13 repelling beads joined by 16 springs

Classical beads a to m move in three dimensions. Each of the springs ab, al, bc, bh, bj, cd, cm, de, dm, ef, ei, ek, fg, gh, ij, kl has the energy r²/2, and each of the 78 pairs of beads adds 1/r, r being their distance. Springs can cross. Enclose the lowest energy E₀.

Bounds are rounded outwards (lower ones down, upper ones up), the best c down, and energies in other dimensions up. Unless stated otherwise, gaps come from the printed bounds.

For any w > 0, 1/r ≥ m(w) − wr²/2 with m = (3/2)w^(1/3), and equality at w = 1/r³. Giving each pair a weight w leaves Σ m(w) plus a quadratic form in the positions, with the matrix Ω = L − L(w), where L is the springs' graph Laplacian and L(w) that of the weights. So Ω ⪰ 0 proves E₀ ≥ Σ m(w).

Equal weights. The degrees are 2, 4, 3, 3, 4, 2, 2, 2, 2, 2, 2, 2, 2, and det(λ − L) = λ(λ − 2)(λ² − 4λ + 2)²(λ³ − 9λ² + 22λ − 13)(λ⁴ − 13λ³ + 58λ² − 103λ + 58). Its lowest nonzero root, 0.5858, must cover the eigenvalue 13w of L(w), so w = 0.04506 (rounded down) and E₀ ≥ 41.63.

Paths. There are 16, 24, 33, 5 pairs at graph distances D = 1, 2, 3, 4. Try w = c/D³. By Cauchy–Schwarz a pair's r² is at most D times the sum of r² along a shortest path, so it loads each spring there by c/D², shared equally among such paths. The loads, divided by c, are
bc de: 1 + 5/4 + (17/2)/9 + 1/16 = 3.2569
ab bh ef ek: 1 + 4/4 + 8/9 + 2/16 = 3.0139
bj ei: 1 + 4/4 + (13/2)/9 = 2.7222
al fg gh kl: 1 + 2/4 + 5/9 + 2/16 = 2.1806
cd ij: 1 + 2/4 + (11/2)/9 = 2.1111
cm dm: 1 + 1/4 + 3/9 + 1/16 = 1.6458
Loads up to 1 keep Ω ⪰ 0, so c ≈ 0.3070. The unrounded c gives m ≈ 1.0119, 0.5060, 0.3373, 0.2530 and E₀ ≥ 40.73. Testing Ω directly allows c = 0.4456, for 46.11.

Free weights. E is convex in the Gram matrix of the beads, so its minimum in 12 dimensions is easy to find, and its unrounded distances give the best w, here rounded down.
pairs | D | r | w | m | r in 3D
ab bh ef ek | 1 | 1.587 | 0.25 | 0.9449 | 1.61
al fg gh kl | 1 | 1.332 | 0.423 | 1.1260 | 1.35
bc de | 1 | 1.675 | 0.212 | 0.8944 | 1.66
bj ei | 1 | 1.469 | 0.315 | 1.0206 | 1.45
cd | 1 | 1.198 | 0.581 | 1.2517 | 1.20
cm dm | 1 | 1.168 | 0.627 | 1.2838 | 1.17
ij | 1 | 1.298 | 0.456 | 1.1546 | 1.30
ac ch df dk | 2 | 2.682 | 0.0518 | 0.5592 | 2.41
ah fk | 2 | 2.638 | 0.0544 | 0.5684 | 3.20
aj fi hj ik | 2 | 2.402 | 0.0721 | 0.6243 | 2.05
ak fh | 2 | 2.212 | 0.0923 | 0.6779 | 2.26
bd ce | 2 | 2.363 | 0.0757 | 0.6345 | 2.36
bg bl eg el | 2 | 2.600 | 0.0568 | 0.5766 | 2.63
bi ej | 2 | 2.274 | 0.085 | 0.6595 | 2.27
bm em | 2 | 2.830 | 0.0441 | 0.5300 | 2.82
cj di | 2 | 2.394 | 0.0729 | 0.6266 | 2.91
ad cf ck dh | 3 | 3.138 | 0.0323 | 0.4777 | 2.92
ae bf bk eh | 3 | 2.766 | 0.0472 | 0.5421 | 2.81
ag fl gk hl | 3 | 3.462 | 0.0241 | 0.4333 | 4.10
ai fj hi jk | 3 | 2.940 | 0.0393 | 0.5100 | 2.67
am fm hm km | 3 | 3.685 | 0.0199 | 0.4065 | 3.36
be | 3 | 2.319 | 0.0802 | 0.6469 | 2.34
cg cl dg dl | 3 | 3.334 | 0.0269 | 0.4494 | 3.02
ci dj | 3 | 2.699 | 0.0508 | 0.5555 | 3.17
gi gj il jl | 3 | 3.068 | 0.0346 | 0.4888 | 2.67
im jm | 3 | 3.336 | 0.0269 | 0.4494 | 3.97
af hk | 4 | 3.443 | 0.0245 | 0.4357 | 3.91
gl | 4 | 3.870 | 0.0172 | 0.3872 | 4.68
gm lm | 4 | 4.094 | 0.0145 | 0.3658 | 3.66
Ω has the diagonal 0.869, 2.48, 1.159, 1.159, 2.48, 0.869, 0.838, 0.869, 0.701, 0.701, 0.869, 0.838, 0.495, and exact elimination finds only the positive pivots 0.869, 1.83, 0.854, 0.983, 1.89, 0.591, 0.296, 0.005, 0.123, 0.001, 0.008, 0.0009. So E₀ ≥ 49.39. Weights of 14 digits (<0.01 s) give 49.42, and with the best of 150 descents in 3D,
49.42 ≤ E₀ ≤ 49.86.

Relative to the upper bound, the gap is 17% with equal weights, 18% with paths, 7.5% with the best c and 0.88% with free weights. The relaxed optimum spans 4 dimensions (numerically), with Σx² = 15.6, 14.4, 9.14, 5.98 along its principal axes. The trial has Σx² = 21.2, 15.1, 9.40. Of the gap, from unrounded values, 0.1% is the quadratic form Ω, and the tangents lose 99.9%, led by the rows of aj (13.8%), ag (12.1%) and cj (12.0%). The best energies found in 1D (67.43) and in 2D (52.69) obey the same bound.